Raising a lower bound with T1 and T2 operators, a few at a time: one N–Cl σ bond and one lone pair of the molecule C=NCl with its N–Cl bond stretched to 3.85 Å

The molecule CH₂ClN (SMILES C=NCl), with its N–Cl bond stretched from 1.71 to 3.85 Å. We keep 4 electrons in 5 localized RHF/6-31G orbitals, and freeze the other 28. Filled in the mean field: 1 = sp(N), 2 = σ(N–Cl). Empty: 3 = σ*(N–Cl), 4 = outer sp(N), 5 = outer p(Cl). Outer orbitals lie beyond the valence shells.

Let a_p and b_p remove an up and a down electron from orbital p, and E_pq = a_p†a_q + b_p†b_q. Then H = Σ h_pq E_pq + ½ Σ (pq|rs) (E_pq E_rs − δ_qr E_ps) is defined by these rounded integrals, with h_pq = h_qp and (pq|rs) = (qp|rs) = (rs|pq). Any others are set to zero. That can drop small repulsion integrals, apart from their mean field, which we add to h. With that and the rounding, this H is only a model of the active space. Energies are in millihartree.
h11 = −2056, h22 = −1127, h33 = −1522, h44 = −655, h55 = −256, h12 = −13, h13 = −22, h14 = 225, h15 = 42, h23 = −247, h24 = 2, h25 = −90, h34 = 5, h35 = −33, h45 = −14
(11|11) = 792, (11|22) = 229, (11|33) = 575, (11|44) = 608, (11|55) = 186, (22|22) = 387, (22|33) = 269, (22|44) = 221, (22|55) = 355, (33|33) = 548, (33|44) = 455, (33|55) = 217, (44|44) = 519, (44|55) = 193, (55|55) = 349
(12|12) = 16, (13|13) = 86, (14|14) = 125, (15|15) = 6, (23|23) = 119, (24|24) = 9, (25|25) = 59, (34|34) = 23, (35|35) = 20, (45|45) = 27
(11|12) = −3, (11|14) = −187, (11|15) = −32, (11|23) = 180, (11|24) = 6, (11|25) = 9, (11|34) = −12, (11|35) = 39, (11|45) = 93, (22|12) = 4, (22|13) = 11, (22|14) = −19, (22|15) = −6, (22|23) = −75, (22|24) = −15, (22|25) = 74, (22|34) = 15, (22|35) = −36, (22|45) = −33, (33|13) = 5, (33|14) = −128, (33|15) = −24, (33|23) = 140, (33|25) = 27, (33|34) = −8, (33|35) = 27, (33|45) = 50, (44|13) = 3, (44|14) = −108, (44|15) = −18, (44|23) = 124, (44|24) = 6, (44|25) = 7, (44|34) = −9, (44|35) = 24, (44|45) = 71, (55|12) = 4, (55|13) = 9, (55|14) = −5, (55|15) = −4, (55|23) = −84, (55|24) = −11, (55|25) = 60, (55|34) = 16, (55|35) = −34, (55|45) = −38
(12|13) = 37, (12|15) = 3, (12|25) = −2, (12|34) = −7, (12|35) = −2, (12|45) = −5, (13|14) = −3, (13|15) = 6, (13|23) = −3, (13|24) = −3, (13|25) = −2, (13|34) = −19, (13|35) = −5, (13|45) = −11, (14|15) = 25, (14|23) = −51, (14|25) = −7, (14|34) = 5, (14|35) = −16, (14|45) = −23, (15|23) = −8, (15|25) = −2, (15|34) = −3, (15|35) = −4, (15|45) = −3, (23|24) = 10, (23|25) = −32, (23|34) = −12, (23|35) = 36, (23|45) = 46, (24|25) = −13, (24|34) = 8, (24|35) = 9, (24|45) = 3, (25|34) = 8, (25|35) = −27, (25|45) = −11, (34|45) = −5, (35|45) = 14

E₀ is the lowest energy of this finite-basis H for N↑ = 2 up and N↓ = 2 down electrons. Write u_p = a_p†a_p and d_p = b_p†b_p for the occupations. ⟨H⟩ is linear in the moments, the expectation values of normal-ordered products, which make up the reduced density matrices (RDMs). As H is real, we can take the state to be real, so that a product and its adjoint have the same moment. We also average every state over exchanging up and down, so that ⟨d1⟩ = ⟨u1⟩ and so on. Minimizing ⟨H⟩ over all values of the moments that meet a chosen set of necessary conditions is a semidefinite program, and gives a lower bound (the variational 2-RDM method, or bootstrap).

The N-representability conditions that we impose are:
- Sum rules: ⟨(N↑ − 2)X⟩ = ⟨(N↓ − 2)X⟩ = 0, where X is 1, a_p†a_q or b_p†b_q.
- The square O†O has ⟨O†O⟩ ≥ 0 for every real combination O of the operators in a chosen basis, so that their moment matrix ⟨A†B⟩ is positive semidefinite. It has a block for each way of changing N↑ and N↓, up to exchanging them: a†a (with b†b and 1), a†b, aa, ba, a†a†, a†b†, a and a†. Complete blocks give the P (pair), Q (hole pair) and G (particle–hole) conditions.

For a cubic operator O, the three-body terms cancel in the anticommutator {O†, O} = O†O + OO†, which we take as its square. So ⟨{O†, O}⟩ ≥ 0 is one more condition on the same moments (Erdahl). Cubic operators in the basis get blocks of their own, with entries ⟨{A†, B}⟩. The blocks are a†aa (with b†ba) and b†aa, which if complete give the T2 condition, and aaa and baa, which give T1. As in the T2′ condition, block a†aa can also take linear operators L′ and L″, through ⟨(O + L′)†(O + L′) + (O + L″)(O + L″)†⟩ ≥ 0.

This H is small enough to diagonalize, so we do that first. To make a trial state, we take the main kets of the exact lowest state, and optimize and round their amplitudes. This trial state, which we don't normalize, gives an upper bound. In its kets, pq creates the singlet pair a_p†b_q† + a_q†b_p†, and pp creates a_p†b_p†.
ψ = 1000|11 22⟩ − 401|11 33⟩ + 316|11 23⟩ + 74|11 35⟩ − 66|22 33⟩ + 52|14 23⟩ − 48|22 44⟩ − 35|14 33⟩ + 34|11 25⟩ + 28|14 22⟩ − 27|12 33⟩ − 24|11 34⟩ + 22|33 44⟩ − 21|11 55⟩ − 17|23 44⟩ + 15|13 24⟩ − 9|11 24⟩ + 8|14 25⟩ − 8|22 45⟩ + 6|11 45⟩ − 6|15 33⟩ + 5|14 35⟩ − 4|22 35⟩ − 4|35 44⟩ − 3|11 44⟩ + 3|22 34⟩ − 3|23 45⟩ + 3|33 55⟩ − 2|12 35⟩ + 2|12 44⟩ + 2|13 45⟩ + 2|14 55⟩ − 2|24 33⟩ + 2|25 33⟩ − 2|25 44⟩ + 2|33 45⟩
Its energy is U ≈ −4378.478, and its correlation energy, counted from its first ket, is 75. The orbitals hold 1.98, 1.59, 0.40, 0.02 and 0.01 electrons. By the gap we mean U minus the lower bound, and by a gain or loss a rise or fall of the lower bound. We also use E₀ to judge our progress and decide when to stop.

We start with every linear and quadratic operator in the basis. The bound is then −4380.031.

At each step we look for single operators or small groups that would rule out the current minimizer, and shortlist them, mainly by cheap estimates that use ψ. We try each candidate by solving again, and keep the one that raises the bound most per operator. Those that we show or work through are picked afterwards: the winner, and a sample that favours large gains and violations. Choices are made before rounding, and ties or very near ties are broken arbitrarily. Gains, losses and computed bounds follow from the rounded gaps, so a very small gain or loss shows as zero. Moments, matrix entries, weights and other diagnostics are each rounded from unrounded values, so they can disagree in the last digits, or show as zero when small. Numbers are computed in floating point unless they are called proved. Proved bounds are rounded outwards, and the windows between them come from the printed numbers, as do percentages. By the minimizer we mean the optimal moments, taken near their analytic centre if they aren't unique.

In tables, O combines the new operators, and perhaps some already in the basis, so that its square has a negative average at the minimizer.

Steps 1 to 3, showing only what we keep:
step | gap | add | O | ⟨{O†, O}⟩ | in ψ | gain
1 | 1.553 | b2a2a1, b2a4a1, b3a4a1, b1a4a3 | b3a4a1 + 0.7 b2a4a1 + 0.6 b1a4a3 + 0.03 b2a2a1 | −0.0026 | 0.00052 | 0.271
2 | 1.282 | b4a3a1 | b1a4a3 + 0.5 b4a3a1 | −0.00058 | 0.00074 | 0.061
3 | 1.221 | b2a4a3 | b2a4a1 + 0.9 b3a4a1 + 0.5 b1a4a3 + 0.1 b2a4a3 + 0.03 b2a2a1 | −0.0010 | 0.00018 | 0.077

The dual solution is a certificate: it writes ⟨H⟩ as the bound plus nonnegative terms, such as weighted squares. A term's slack is its value in ψ, so the slacks add up to the gap and show where the bound, or ψ, falls short. In a tight certificate, an operator's square can therefore have a large weight only if the operator nearly annihilates ψ. A certificate's split into squares isn't unique, so squares that we quote in different places can come from different splits.

Step 4. The gap is 1.144. We try 39 candidates, and show 7.
Terms with most slack, taking at most one from each block: the square of a4†a5 + b4†b5 − 0.96 a3†a4 − 0.96 b3†b4 + … with weight 49 has 0.25; the square of a1†b3 − 0.75 a1†b2 − 0.7 a3†b4 − 0.52 a2†b4 + … with weight 37 has 0.10; the square of a2†b2† − 0.54 a1†b1† − 0.42 a2†b3† − 0.42 a3†b2† + … with weight 211 has 0.06.
The off-diagonal moments that lower the minimizer's energy most, relative to ψ, are ⟨d3a1†a4⟩ = 0.0232 (0.0211 in ψ; coefficient −512 in ⟨H⟩, counting every term with this moment), ⟨a1†b1†b4a4⟩ = −0.0520 (−0.0488 in ψ; coefficient 250 in ⟨H⟩), ⟨a1†b2†b3a4⟩ = 0.034 (0.030 in ψ; coefficient −204 in ⟨H⟩) and ⟨d1a1†a4⟩ = 0.0520 (0.0510 in ψ; coefficient −748 in ⟨H⟩).
Gains from some candidates: b2†a4a1, b4†a3a1 and b4†a4a3 → 0.001; b3a2a1 → 0.002; b4a2a1 → 0.017; b2a3a1, b3a3a1 and b4a4a1 → 0.066; b3a3a1, b1a4a1 and b4a4a1 → 0.056; b3a3a1 and b4a4a1 → 0.030; b3a3a2 → 0.019.
A larger group can help where its members can't. So when progress is slow, we may also add many of a block's operators at once, and repeatedly drop those that the certificate needs least. Of the groups along the way that are small enough for one step (never over 14) and keep over 15% of the gain that the pruning starts with, we take the one that gains most per operator. Blocks that are hardly violated or lack fewer than four operators are left out. A dash means that the operators added gain too little to be worth pruning, or that pruning left no such group. In block a†aa the pruning starts from only 64 of the missing operators.
block | lowest eigenvalue if complete | missing operators | gain from all | group left by pruning | its gain | per operator
a†aa | −0.0045 | 185 | 1.056 | – | – | –
b†aa | −0.0018 | 50 | 0.978 | b1†a2a1, b1†a4a1, b1†a3a2, b1†a5a2, b1†a4a3, b1†a5a3, b2†a2a1, b2†a3a1, b2†a4a1, b3†a3a1, b3†a4a1, b4†a3a1, b4†a4a2, b5†a3a1 | 0.202 | 0.014
baa | −0.0017 | 44 | 0.981 | b3a2a1, b1a3a1, b2a3a1, b3a3a1, b1a4a1, b1a5a1, b2a3a2, b2a4a2, b3a4a3, b5a4a3, b3a5a4 | 0.447 | 0.041
We keep b3a2a1, b1a3a1, b2a3a1, b3a3a1, b1a4a1, b1a5a1, b2a3a2, b2a4a2, b3a4a3, b5a4a3 and b3a5a4.

Steps 5 to 10, showing only what we keep:
step | gap | add | O | ⟨{O†, O}⟩ | in ψ | gain
5 | 0.697 | b1a3a2 | b1a4a1 + 0.9 b1a3a2 + 0.3 b1a5a1 − 0.3 b2a3a2 + 0.1 b3a4a3 + 0.02 b2a4a2 | −0.00047 | 0.00039 | 0.065
6 | 0.632 | b3a4a2 | (no short one found with round coefficients and a sizeable violation) | – | – | 0.037
7 | 0.595 | b3a5a1 | b3a4a1 + 0.6 b2a4a1 − 0.3 b4a3a1 + 0.27 b3a5a1 − 0.015 b3a4a3 + 0.01 b3a5a4 | −0.000044 | 0.00010 | 0.038
8 | 0.557 | b1a2a1, b1a4a2, b4a4a3 | b1a4a3 + 0.7 b4a3a1 + 0.2 b1a4a2 + 0.05 b3a2a1 + 0.003 b1a2a1 − 0.003 b4a4a3 | −0.00015 | 0.00018 | 0.081
9 | 0.476 | b4a4a1 | (no short one found with round coefficients and a sizeable violation) | – | – | 0.022
10 | 0.454 | b2a5a2 | (no short one found with round coefficients and a sizeable violation) | – | – | 0.024

If a square averages to −v at the minimizer, forcing it up to zero should raise the bound by about kv²/2, where k is its stiffness. A new operator often gains more than that, since it allows other squares too. One extra solve gives the stiffness of every square: 1/k = gᵀ(∇²Φ)⁻¹g, where g is the gradient of that average with respect to the independent moments, and Φ = −μ Σ log det is the interior-point solver's barrier, summed over the blocks and scalar inequalities, at the central path's point with μ = gap/200.

Step 11. The gap is 0.430. We try 29 candidates, and show 10.
add | lowest eigenvector of the enlarged matrix | eigenvalue −v | eigenvector's square in ψ | k | kv²/2 | gain
b4a2a1 | 0.7 b4a2a1 + 0.6 b2a4a1 − 0.3 b4a3a1 + 0.2 b1a4a3 + … | −0.00026 | 0.00012 | 93000 | 0.003 | 0.007
b5a4a1 | 0.7 b3a4a1 + 0.3 b2a3a2 + 0.3 b2a4a1 + 0.2 b5a4a1 + … | −0.000072 | 0.00011 | 2700000 | 0.007 | 0.019
b2a5a1 | 0.5 b2a4a3 − 0.4 b2a5a1 − 0.3 b1a3a2 + 0.3 b3a4a3 + … | −0.00018 | 0.00017 | 800000 | 0.013 | 0.017
b5a3a2 | 0.5 b1a4a2 + 0.5 b2a3a2 − 0.4 b1a3a2 − 0.06 b5a3a2 + … | −0.000018 | 0.00023 | 950000 | <0.001 | 0.002
b2a5a3 | 0.6 b2a3a2 − 0.4 b1a4a3 + 0.4 b1a4a2 + 0.1 b2a5a3 + … | −0.000088 | 0.00025 | 710000 | 0.003 | 0.013
b3a5a3, b4a5a4 | 0.6 b1a5a1 − 0.5 b2a3a2 − 0.3 b1a4a2 + 0.2 b1a4a3 + … | −0.00028 | 0.00013 | 680000 | 0.027 | 0.039
b1a5a4 | 0.8 b1a4a3 − 0.3 b2a3a2 − 0.3 b1a4a1 − 0.09 b1a5a4 + … | −0.000047 | 0.00014 | 1700000 | 0.002 | 0.004
b2a5a4 | 0.6 b2a4a3 + 0.3 b1a4a2 − 0.3 b1a3a2 + 0.08 b2a5a4 + … | −0.00021 | 0.00013 | 260000 | 0.006 | 0.017
b4a5a4 | 0.5 b2a3a2 − 0.4 b1a5a1 + 0.4 b1a4a2 − 0.022 b4a5a4 + … | −0.000085 | 0.00022 | 890000 | 0.003 | 0.006
b5a5a4 | 0.4 b2a4a2 − 0.4 b2a3a1 − 0.3 b3a2a1 − 0.011 b5a5a4 + … | −0.00010 | 0.00013 | 1600000 | 0.008 | 0.016
We keep b3a5a3 and b4a5a4.

Step 12. The gap is 0.391. We try 23 candidates, and show 6.
Slack in each block or other part of the certificate, leaving out any that rounds to zero: a†a 0.122, a†b 0.044, aa 0.021, ba 0.064, a†b† 0.057, baa 0.083.
add | eigenvector | −v | in ψ | k | kv²/2 | gain
b4a2a1 | 0.7 b4a2a1 + 0.5 b2a4a1 − 0.3 b4a3a1 + 0.2 b1a4a3 + … | −0.00017 | 0.000090 | 120000 | 0.002 | 0.007
b5a4a1 | 0.6 b3a4a1 + 0.5 b2a4a1 + 0.3 b2a3a2 + 0.1 b5a4a1 + … | −0.000058 | 0.000055 | 5200000 | 0.009 | 0.019
b3a5a2 | 0.5 b3a3a1 + 0.4 b3a2a1 + 0.4 b2a3a1 − 0.06 b3a5a2 + … | −0.000016 | 0.000067 | 10000000 | 0.001 | 0.002
b5a5a3 | 0.6 b1a5a1 − 0.5 b2a3a2 + 0.3 b3a3a1 + 0.014 b5a5a3 + … | −0.000050 | 0.00015 | 4500000 | 0.006 | 0.011
b2a5a4 | 0.6 b2a4a3 + 0.4 b1a4a2 − 0.3 b2a4a1 + 0.08 b2a5a4 + … | −0.00019 | 0.00011 | 230000 | 0.004 | 0.016
b5a5a4 | 0.5 b1a5a1 + 0.4 b3a2a1 − 0.3 b2a4a2 + 0.012 b5a5a4 + … | −0.00012 | 0.000083 | 2700000 | 0.019 | 0.022
We keep b5a5a4, which takes three electrons from outer sp(N) and outer p(Cl).

Step 13. The gap is 0.369. We try 24 candidates, and show 8.
add | eigenvector | −v | in ψ | k | kv²/2 | gain
b4a2a1 | 0.7 b4a2a1 + 0.5 b2a4a1 − 0.3 b4a3a1 − 0.3 b3a4a1 + … | −0.00017 | 0.000087 | 130000 | 0.002 | 0.008
b5a4a1 | 0.7 b3a4a1 + 0.5 b2a4a1 + 0.3 b2a3a2 + 0.1 b5a4a1 + … | −0.000051 | 0.000043 | 6000000 | 0.008 | 0.017
b3a3a2 | 0.6 b1a5a1 + 0.4 b1a4a3 − 0.4 b2a3a2 + 0.3 b3a3a2 + … | −0.000057 | 0.000082 | 4500000 | 0.007 | 0.010
b4a5a2 | 0.5 b3a2a1 + 0.4 b3a3a1 − 0.4 b3a4a1 + 0.015 b4a5a2 + … | −0.000034 | 0.000065 | 4700000 | 0.003 | 0.008
b2a5a3 | 0.5 b1a5a1 − 0.4 b2a3a2 + 0.4 b3a3a1 − 0.2 b2a5a3 + … | −0.000070 | 0.000084 | 2200000 | 0.005 | 0.014
b4a5a3 | 0.6 b1a5a1 − 0.4 b1a4a1 − 0.3 b1a3a2 − 0.006 b4a5a3 + … | −0.000019 | 0.000081 | 4300000 | 0.001 | 0.003
b5a5a3 | 0.6 b1a5a1 − 0.4 b2a3a2 + 0.3 b3a3a1 + 0.015 b5a5a3 + … | −0.000059 | 0.000081 | 6100000 | 0.011 | 0.017
b2a5a4 | 0.5 b2a4a3 − 0.4 b2a4a1 + 0.4 b4a3a1 + 0.08 b2a5a4 + … | −0.00013 | 0.000091 | 270000 | 0.002 | 0.010
We keep b5a4a1, which takes three electrons from sp(N), outer sp(N) and outer p(Cl). Since b5a4a1 takes an electron from the nearly empty outer p(Cl), and its adjoint puts an electron into the nearly full sp(N), both nearly annihilate ψ, and its square averages to only 0.0039 there.

Step 14. The gap is 0.352. We try 27 candidates.
As a check, we then solve for each operator not yet in block baa, with these gains: b4a2a1 → 0.008; b5a2a1 → 0.004; b5a3a1 → 0.008; b2a5a1 → 0.007; b4a5a1 → 0.004; b5a5a1 → 0.006; b3a3a2 → 0.007; b4a3a2 → 0.003; b5a3a2 → 0.012; b4a4a2 → 0.006; b5a4a2 → 0.006; b1a5a2 → 0.008; b3a5a2 → 0.001; b4a5a2 → 0.007; b5a5a2 → 0.004; b1a5a3 → 0.010; b2a5a3 → 0.012; b4a5a3 → 0.003; b5a5a3 → 0.016; b1a5a4 → 0.002; b2a5a4 → 0.009.
The best of these is also the best of our candidates. We keep b5a5a3, which takes three electrons from σ*(N–Cl) and outer p(Cl).

Step 15. The gap is 0.336. We try 24 candidates, and show 9.
Terms with most slack: the square of a1†a4 + b1†b4 + 0.22 a1†a5 + 0.36 + … with weight 564 has 0.07; the square of a2†b2† − 0.27 a2†b3† − 0.27 a3†b2† + 0.23 a3†b3† + … with weight 299 has 0.05.
add | eigenvector | −v | in ψ | k | kv²/2 | gain
b1†a2a1, b1†a4a1, b3†a4a3, b4†a4a2, b4†a4a3 | 0.8 b1†a2a1 − 0.6 b4†a4a2 − 0.2 b4†a4a3 − 0.1 b1†a4a1 + … | −0.000011 | 0.000077 | 3000000 | <0.001 | 0.000
b4a2a1 | 0.7 b4a2a1 + 0.5 b2a4a1 − 0.3 b4a3a1 + 0.2 b1a4a3 + … | −0.00022 | 0.000086 | 120000 | 0.003 | 0.010
b5a3a1 | 0.5 b1a4a3 + 0.5 b4a3a1 + 0.3 b1a4a2 + 0.1 b5a3a1 + … | −0.000049 | 0.000049 | 4700000 | 0.006 | 0.008
b4a3a2, b3a5a2, b5a5a2, b2a5a3, b4a5a3 | 0.8 b2a5a2 − 0.2 b3a5a2 + 0.2 b2a4a3 − 0.2 b4a3a2 + … | −0.00026 | 0.000054 | 1100000 | 0.037 | 0.086
b4a4a2 | 0.7 b1a4a3 + 0.5 b1a4a2 + 0.3 b4a3a1 + 0.06 b4a4a2 + … | −0.000068 | 0.000084 | 1300000 | 0.003 | 0.007
b1a5a2 | 0.4 b1a5a1 + 0.4 b3a2a1 − 0.3 b1a3a2 − 0.1 b1a5a2 + … | −0.000056 | 0.00011 | 3000000 | 0.005 | 0.013
b1a5a3 | 0.7 b1a4a3 + 0.4 b1a5a1 + 0.3 b4a3a1 + 0.1 b1a5a3 + … | −0.000072 | 0.000063 | 3300000 | 0.009 | 0.010
b2a5a3 | 0.4 b3a3a1 + 0.3 b3a2a1 − 0.3 b2a4a1 − 0.1 b2a5a3 + … | −0.000015 | 0.000075 | 5600000 | 0.001 | 0.002
b2a5a4 | 0.5 b2a4a3 + 0.4 b4a3a1 + 0.4 b1a4a3 + 0.08 b2a5a4 + … | −0.00011 | 0.000084 | 380000 | 0.002 | 0.009
We keep b4a3a2, b3a5a2, b5a5a2, b2a5a3 and b4a5a3.

Step 16. The gap is 0.250. We try 20 candidates, and show 8.
Terms with most slack: the square of a1†a4 + b1†b4 + 0.22 a1†a5 + 0.36 + … with weight 566 has 0.06; the square of b2a5a2 + 0.44 b1a4a3 + 0.35 b3a4a1 − 0.29 b2a5a3 + … with weight 281 has 0.029.
For A = b4a2a1, B = b2a4a1 and C = b1a4a2,
⟨{A†, A}⟩ = 1 − ⟨u1⟩ − ⟨u2⟩ − ⟨u4⟩ + ⟨u1u2⟩ + ⟨u1d4⟩ + ⟨u2d4⟩ = 0.00354
⟨{A†, B}⟩ = ⟨a2†b4†b2a4⟩ = −0.00063, ⟨{B†, B}⟩ = 1 − ⟨u1⟩ − ⟨u2⟩ − ⟨u4⟩ + ⟨u1u4⟩ + ⟨u1d2⟩ + ⟨u2d4⟩ = 0.00101
⟨{A†, C}⟩ = −⟨a1†b4†b1a4⟩ = −0.00445, ⟨{B†, C}⟩ = ⟨a1†b2†b1a2⟩ = 0.00177, ⟨{C†, C}⟩ = 1 − ⟨u1⟩ − ⟨u2⟩ − ⟨u4⟩ + ⟨u1d2⟩ + ⟨u1d4⟩ + ⟨u2u4⟩ = 0.00637
So O = A − B + C has ⟨{O†, O}⟩ = −0.00026, against 0.00014 in ψ.
Adding b4a2a1 would give the enlarged matrix the lowest eigenvalue −0.00019, whose eigenvector's square has stiffness 220000, which suggests a gain of 0.004. It gains 0.011.
Other candidates:
add | eigenvector | −v | in ψ | k | kv²/2 | gain
b4a5a1 | 0.6 b1a5a1 + 0.5 b3a4a1 + 0.4 b1a4a1 − 0.08 b4a5a1 + … | −0.000020 | 0.000047 | 8400000 | 0.002 | 0.004
b5a5a1 | 0.5 b2a5a2 + 0.3 b1a5a1 − 0.3 b1a4a1 − 0.03 b5a5a1 + … | −0.0000054 | 0.000045 | 42000000 | 0.001 | 0.002
b3a3a2 | 0.6 b3a3a2 − 0.5 b3a3a1 − 0.3 b3a2a1 − 0.3 b2a3a1 + … | −0.000056 | 0.000051 | 760000 | 0.001 | 0.004
b4a4a2 | 0.8 b1a4a3 + 0.4 b1a4a2 + 0.3 b4a3a1 + 0.06 b4a4a2 + … | −0.000058 | 0.000083 | 1100000 | 0.002 | 0.005
b5a4a2 | 0.6 b2a5a2 − 0.4 b1a4a3 − 0.3 b2a4a2 − 0.06 b5a4a2 + … | −0.000086 | 0.000037 | 2500000 | 0.009 | 0.021
b1a5a4 | 0.6 b1a4a3 + 0.4 b3a4a1 + 0.3 b2a5a2 − 0.1 b1a5a4 + … | −0.000043 | 0.000086 | 3500000 | 0.003 | 0.006
b2a5a4 | 0.5 b2a5a2 − 0.4 b1a4a1 − 0.3 b1a4a3 − 0.06 b2a5a4 + … | −0.000053 | 0.000059 | 1800000 | 0.003 | 0.009
We keep b5a4a2, which takes three electrons from σ(N–Cl), outer sp(N) and outer p(Cl).

Step 17. The gap is 0.229. We try 17 candidates, and show 7.
For A = b4a2a1, B = b2a4a1 and C = b1a4a2,
⟨{A†, A}⟩ = 1 − ⟨u1⟩ − ⟨u2⟩ − ⟨u4⟩ + ⟨u1u2⟩ + ⟨u1d4⟩ + ⟨u2d4⟩ = 0.00356
⟨{A†, B}⟩ = ⟨a2†b4†b2a4⟩ = −0.00067, ⟨{B†, B}⟩ = 1 − ⟨u1⟩ − ⟨u2⟩ − ⟨u4⟩ + ⟨u1u4⟩ + ⟨u1d2⟩ + ⟨u2d4⟩ = 0.00099
⟨{A†, C}⟩ = −⟨a1†b4†b1a4⟩ = −0.00445, ⟨{B†, C}⟩ = ⟨a1†b2†b1a2⟩ = 0.00174, ⟨{C†, C}⟩ = 1 − ⟨u1⟩ − ⟨u2⟩ − ⟨u4⟩ + ⟨u1d2⟩ + ⟨u1d4⟩ + ⟨u2u4⟩ = 0.00632
So O = A − B + C has ⟨{O†, O}⟩ = −0.00017, against 0.00014 in ψ.
Adding b4a2a1 would give eigenvalue −0.00012 and stiffness 250000, so we expect 0.002. It gains 0.009.
Other candidates:
add | eigenvector | −v | in ψ | k | kv²/2 | gain
b2a5a1 | 0.5 b2a4a1 − 0.4 b1a4a1 + 0.3 b2a5a1 − 0.3 b2a4a3 + … | −0.000048 | 0.000090 | 2300000 | 0.003 | 0.007
b4a5a1 | 0.5 b1a5a1 + 0.4 b3a4a1 + 0.4 b1a4a1 − 0.09 b4a5a1 + … | −0.000021 | 0.000047 | 9400000 | 0.002 | 0.005
b5a3a2 | 0.5 b1a5a1 − 0.3 b2a3a2 + 0.3 b5a3a2 − 0.3 b2a4a1 + … | −0.000024 | 0.000076 | 2700000 | 0.001 | 0.003
b1a5a2 | 0.6 b2a5a2 − 0.5 b1a4a3 − 0.3 b3a3a1 + 0.2 b1a5a2 + … | −0.000019 | 0.000077 | 5700000 | 0.001 | 0.003
b4a5a2 | 0.7 b2a5a2 + 0.2 b1a4a3 + 0.2 b4a3a2 − 0.06 b4a5a2 + … | −0.000056 | 0.000033 | 3200000 | 0.005 | 0.010
b2a5a4 | 0.5 b2a4a3 + 0.4 b1a4a1 − 0.3 b4a4a1 + 0.09 b2a5a4 + … | −0.000067 | 0.000095 | 1500000 | 0.003 | 0.007
We keep b4a5a2, which takes three electrons from σ(N–Cl), outer sp(N) and outer p(Cl).

Step 18. The gap is 0.219. We try 15 candidates, and show 7.
add | eigenvector | −v | in ψ | k | kv²/2 | gain
b4a2a1 | 0.8 b4a2a1 + 0.4 b2a4a1 + 0.3 b1a4a2 + 0.2 b1a4a3 + … | −0.00012 | 0.000045 | 230000 | 0.002 | 0.010
b2a5a1 | 0.6 b2a4a1 + 0.4 b2a5a1 − 0.4 b2a4a3 − 0.3 b1a4a1 + … | −0.000055 | 0.00010 | 1900000 | 0.003 | 0.008
b4a5a1 | 0.5 b2a5a2 + 0.5 b1a5a1 + 0.4 b3a4a1 − 0.1 b4a5a1 + … | −0.000030 | 0.000042 | 10000000 | 0.005 | 0.009
b3a3a2 | 0.6 b3a3a2 + 0.4 b1a4a3 + 0.3 b3a4a1 − 0.3 b1a5a1 + … | −0.000043 | 0.000048 | 2100000 | 0.002 | 0.005
b5a3a2 | 0.5 b1a5a1 − 0.4 b2a3a2 + 0.3 b1a4a3 + 0.3 b5a3a2 + … | −0.000013 | 0.000072 | 5700000 | <0.001 | 0.002
b1a5a4 | 0.6 b2a5a2 + 0.5 b1a4a3 + 0.4 b3a4a1 − 0.1 b1a5a4 + … | −0.000038 | 0.000060 | 7900000 | 0.006 | 0.011
b2a5a4 | 0.5 b2a4a3 + 0.4 b1a4a1 − 0.4 b2a4a1 + 0.08 b2a5a4 + … | −0.000049 | 0.000084 | 2100000 | 0.003 | 0.006
We keep b1a5a4, which takes three electrons from sp(N), outer sp(N) and outer p(Cl). Since b1a5a4 takes an electron from the nearly empty outer p(Cl), and its adjoint puts an electron into the nearly full sp(N), both nearly annihilate ψ, and its square averages to only 0.0082 there.

Step 19. The gap is 0.208. We try 13 candidates, and show 8.
add | eigenvector | −v | in ψ | k | kv²/2 | gain
b4a2a1 | 0.8 b4a2a1 + 0.3 b2a4a1 + 0.3 b1a4a2 + 0.3 b1a4a3 + … | −0.00012 | 0.000049 | 290000 | 0.002 | 0.011
b5a2a1 | 0.5 b1a4a3 + 0.5 b1a4a1 + 0.4 b4a3a1 − 0.2 b5a2a1 + … | −0.000013 | 0.000052 | 12000000 | 0.001 | 0.003
b5a3a1 | 0.7 b1a4a3 + 0.5 b4a3a1 + 0.3 b3a3a1 + 0.1 b5a3a1 + … | −0.000023 | 0.000032 | 11000000 | 0.003 | 0.003
b2a5a1 | 0.7 b2a4a1 + 0.4 b2a5a1 − 0.3 b2a4a3 − 0.2 b1a4a1 + … | −0.000053 | 0.000083 | 1800000 | 0.003 | 0.006
b4a5a1 | 0.6 b1a5a1 + 0.4 b1a4a1 + 0.3 b2a5a2 − 0.07 b4a5a1 + … | −0.000013 | 0.000025 | 23000000 | 0.002 | 0.004
b1a5a2 | 0.7 b1a4a3 + 0.4 b4a3a1 − 0.2 b3a2a1 − 0.2 b1a5a2 + … | −0.000014 | 0.000060 | 8200000 | 0.001 | 0.001
b1a5a3 | 0.8 b1a4a3 + 0.4 b4a3a1 − 0.2 b1a3a2 + 0.2 b1a5a3 + … | −0.000053 | 0.000035 | 4500000 | 0.006 | 0.008
b2a5a4 | 0.5 b2a4a3 − 0.5 b2a4a1 + 0.3 b1a4a1 + 0.09 b2a5a4 + … | −0.000054 | 0.000093 | 1700000 | 0.002 | 0.006
We keep b4a2a1, which takes three electrons from sp(N), σ(N–Cl) and outer sp(N). The new certificate has b4a2a1 in the square of b4a2a1 + 0.84 b1a4a2 + 0.44 b1a4a3 − 0.15 b3a2a1 + …, with weight 135, and its cross terms with b4a2a1 supply −40 of the coefficient −48 of ⟨d1a3†a4⟩ in ⟨H⟩.

Step 20. The gap is 0.197. We try 12 candidates, and show 8.
add | eigenvector | −v | in ψ | k | kv²/2 | gain
b5a2a1 | 0.7 b4a2a1 − 0.3 b1a4a1 + 0.3 b1a4a2 + 0.2 b5a2a1 + … | −0.000022 | 0.000044 | 6200000 | 0.002 | 0.003
b5a3a1 | 0.5 b3a3a1 + 0.4 b3a2a1 − 0.4 b4a2a1 + 0.1 b5a3a1 + … | −0.0000086 | 0.000037 | 7600000 | <0.001 | 0.001
b2a5a1 | 0.7 b2a4a1 + 0.3 b2a5a1 − 0.3 b2a4a3 + 0.2 b4a2a1 + … | −0.000041 | 0.000066 | 2300000 | 0.002 | 0.005
b4a5a1, b5a5a1, b2a5a4 | 0.5 b2a4a3 + 0.4 b3a4a2 − 0.4 b4a4a1 − 0.3 b2a4a2 + … | −0.000069 | 0.000088 | 1400000 | 0.003 | 0.012
b5a5a1 | 0.5 b2a4a1 + 0.3 b1a4a1 − 0.3 b1a5a1 + 0.03 b5a5a1 + … | −0.0000052 | 0.000031 | 25000000 | <0.001 | 0.001
b3a3a2 | 0.7 b3a3a2 − 0.4 b3a3a1 + 0.3 b3a4a1 − 0.3 b1a5a1 + … | −0.000051 | 0.000044 | 2300000 | 0.003 | 0.009
b4a4a2 | 0.6 b4a2a1 + 0.4 b1a5a1 + 0.3 b3a2a1 − 0.05 b4a4a2 + … | −0.000021 | 0.000042 | 3700000 | 0.001 | 0.002
b1a5a3 | 0.6 b1a4a3 + 0.3 b4a3a1 + 0.3 b2a5a2 + 0.1 b1a5a3 + … | −0.000019 | 0.000032 | 8000000 | 0.001 | 0.004
We keep b3a3a2, which takes three electrons from σ(N–Cl) and σ*(N–Cl). The new certificate has b3a3a2 in the square of b3a4a1 − 0.9 b1a4a1 − 0.83 b1a5a1 + 0.77 b3a3a2 + 0.54 b2a5a2 + …, with weight 105, and its cross terms with b3a3a2 supply 88 of the coefficient 144 of ⟨a2†b5†b3a3⟩ in ⟨H⟩.

Step 21. The gap is 0.188. We try 15 candidates, and show 7.
Slack by part: a†a 0.076, a†b 0.017, aa 0.013, ba 0.021, baa 0.061.
add | eigenvector | −v | in ψ | k | kv²/2 | gain
b2a5a1 | 0.5 b2a4a1 − 0.4 b1a4a1 − 0.3 b2a4a3 + 0.3 b2a5a1 + … | −0.000030 | 0.000065 | 3700000 | 0.002 | 0.004
b4a5a1 | 0.6 b1a5a1 + 0.4 b1a4a1 + 0.4 b3a4a1 − 0.09 b4a5a1 + … | −0.000016 | 0.000028 | 15000000 | 0.002 | 0.005
b4a5a1, b2a5a4 | 0.4 b1a4a1 + 0.4 b2a4a3 − 0.4 b4a4a1 + 0.3 b1a5a1 + … | −0.000046 | 0.000071 | 3500000 | 0.004 | 0.011
b5a5a1 | 0.5 b2a4a1 + 0.3 b1a4a1 − 0.3 b2a3a1 + 0.03 b5a5a1 + … | −0.0000060 | 0.000032 | 10000000 | <0.001 | 0.000
b5a5a1, b4a4a2, b2a5a4 | 0.4 b2a4a3 + 0.4 b3a4a2 − 0.4 b4a4a1 − 0.4 b3a3a2 + … | −0.000057 | 0.000069 | 1800000 | 0.003 | 0.008
b4a4a2 | 0.6 b3a3a2 + 0.5 b4a2a1 − 0.3 b1a4a2 − 0.06 b4a4a2 + … | −0.000029 | 0.000038 | 2300000 | 0.001 | 0.002
b1a5a2 | 0.4 b1a4a2 + 0.4 b4a2a1 − 0.3 b1a3a2 + 0.2 b1a5a2 + … | −0.000010 | 0.000042 | 7500000 | <0.001 | 0.001
We keep b4a5a1 and b2a5a4.

Step 22. The gap is 0.177. We try 8 candidates, and show 4.
Gains from some candidates: b5a2a1 → 0.002; b2a5a1 → 0.003; b4a4a2 → 0.003; b1a5a3 → 0.002.
We again add many operators at once and prune them. In block a†aa the pruning starts from only 64 of the missing operators.
block | lowest eigenvalue if complete | missing operators | gain from all | group left by pruning | its gain | per operator
a†aa | −0.00070 | 185 | 0.142 | – | – | –
b†aa | −0.00011 | 50 | 0.083 | – | – | –
baa | −0.000047 | 8 | 0.014 | b2a5a1, b4a4a2 | 0.006 | 0.0030
We keep b2a5a1, which takes three electrons from sp(N), σ(N–Cl) and outer p(Cl).

Step 23. The gap is 0.174. We try 7 candidates, and show 6.
add | eigenvector | −v | in ψ | k | kv²/2 | gain
b5a2a1 | 0.7 b4a2a1 + 0.3 b3a3a2 − 0.3 b1a4a1 + 0.2 b5a2a1 + … | −0.000014 | 0.000042 | 7800000 | 0.001 | 0.002
b5a5a1 | 0.5 b4a4a1 − 0.4 b2a4a3 − 0.4 b3a4a2 − 0.05 b5a5a1 + … | −0.0000094 | 0.000065 | 5200000 | <0.001 | 0.001
b5a3a2 | 0.4 b3a3a2 + 0.4 b4a2a1 − 0.4 b1a5a1 − 0.2 b5a3a2 + … | −0.0000075 | 0.000031 | 5400000 | <0.001 | 0.001
b4a4a2 | 0.6 b3a3a2 + 0.5 b4a2a1 − 0.3 b1a4a2 − 0.06 b4a4a2 + … | −0.000031 | 0.000042 | 2600000 | 0.001 | 0.003
b1a5a2 | 0.4 b3a2a1 + 0.4 b1a4a2 + 0.3 b4a2a1 + 0.1 b1a5a2 + … | −0.0000056 | 0.000033 | 6800000 | <0.001 | 0.001
b1a5a3 | 0.5 b1a4a3 + 0.4 b3a4a1 + 0.3 b2a5a2 + 0.1 b1a5a3 + … | −0.0000092 | 0.000024 | 16000000 | 0.001 | 0.002
We keep b4a4a2, which takes three electrons from σ(N–Cl) and outer sp(N).

Step 24. The gap is 0.171. We try 6 candidates, and show 4.
Terms with most slack: the square of a1†a4 + b1†b4 + 0.24 a1†a5 + 0.36 + … with weight 558 has 0.052; the square of b2a5a2 + 0.71 b3a4a1 + 0.43 b4a2a1 + 0.41 b1a4a2 + … with weight 319 has 0.021.
Gains from some candidates: b5a2a1 → 0.001; b1a5a3 → 0.002; b5a5a1 → 0.002; b1a5a2 → 0.001.
We again add many operators at once and prune them. In block a†aa the pruning starts from only 64 of the missing operators.
block | lowest eigenvalue if complete | missing operators | gain from all | group left by pruning | its gain | per operator
a†aa | −0.00063 | 185 | 0.137 | – | – | –
b†aa | −0.00011 | 50 | 0.078 | – | – | –
baa | −0.000025 | 6 | 0.008 | b5a3a1, b5a5a1, b1a5a3 | 0.006 | 0.0020
We keep b1a5a3, which takes three electrons from sp(N), σ*(N–Cl) and outer p(Cl).

At step 1 we also tried adding many operators at once and pruning them, but got no better small group. With 45 operators added, the bound is −4378.647 and the gap is 0.169. We stop here, after trying two more steps and undoing them, because they gain little per operator. The first one's best candidate, b5a5a1, would gain only 0.002. Adding many operators at once and pruning them gives no better small group.

To judge what completing one block would gain, we can add up kv²/2 over the negative eigenvectors that it would have at the last minimizer:
block | lowest eigenvalue | Σ kv²/2 | gain
a†aa | −0.00064 | 0.26 | 0.135
b†aa | −0.00011 | 0.066 | 0.076
aaa | 0 | 0 | 0.000
baa | −0.000024 | 0.003 | 0.006
Completing every cubic block would leave a gap of 0.034.

To see which of the first 18 choices still matter, we take each out of the final basis in turn:
operators | gain when added | loss if removed now
b2a2a1, b2a4a1, b3a4a1, b1a4a3 | 0.271 | 0.242
b4a3a1 | 0.061 | 0.005
b2a4a3 | 0.077 | 0.019
b3a2a1, b1a3a1, b2a3a1, b3a3a1, b1a4a1, b1a5a1, b2a3a2, b2a4a2, b3a4a3, b5a4a3, b3a5a4 | 0.447 | 0.553
b1a3a2 | 0.065 | 0.002
b3a4a2 | 0.037 | 0.016
b3a5a1 | 0.038 | 0.015
b1a2a1, b1a4a2, b4a4a3 | 0.081 | 0.043
b4a4a1 | 0.022 | 0.019
b2a5a2 | 0.024 | 0.099
b3a5a3, b4a5a4 | 0.039 | 0.120
b5a5a4 | 0.022 | 0.012
b5a4a1 | 0.017 | 0.008
b5a5a3 | 0.016 | 0.080
b4a3a2, b3a5a2, b5a5a2, b2a5a3, b4a5a3 | 0.086 | 0.101
b5a4a2 | 0.021 | 0.015
b4a5a2 | 0.010 | 0.010
b1a5a4 | 0.011 | 0.007

The sum-of-squares certificate for the conditions that we chose, rounded to rational numbers and verified in exact arithmetic, proves E₀ ≥ −4378.647. These are some of its main squares:
weight | operator | slack
415 | b2a5a2 + 0.49 b3a4a1 + 0.41 b4a2a1 + 0.38 b1a4a3 + … | 0.018
269 | b1a4a1 + 0.35 b3a3a1 + 0.32 b1a5a1 − 0.31 b3a4a1 + … | 0.008
205 | b3a4a1 + 0.49 b2a4a1 − 0.41 b4a2a1 − 0.28 b1a5a1 + … | 0.007
181 | b1a5a1 − 0.6 b1a4a2 − 0.54 b2a3a2 − 0.5 b2a4a1 + … | 0.011
55 | b2a4a1 − 0.78 b1a4a2 + 0.67 b3a3a2 + 0.65 b3a2a1 + … | 0.006
16 | b4a4a1 − 0.91 b3a4a2 − 0.85 b2a4a3 + 0.77 b2a4a2 + … | 0.006
To see why b3a4a2 and b2a4a2 go together, note that (b3a4a2)†|11 23⟩ = −(b2a4a2)†|11 33⟩. These kets have amplitudes 316 and −401 in ψ, so they cancel in the adjoint of b3a4a2 − 0.79 b2a4a2. Its square averages to 0.015 in ψ, against 0.081 for b3a4a2 alone.

With the trial state, we have proved −4378.647 ≤ E₀ ≤ −4378.478, a window of 0.169, or 0.23% of ψ's correlation energy. Our earlier diagonalization gave E₀ ≈ −4378.511, so the lower bound is off by 0.136 and the upper by 0.033.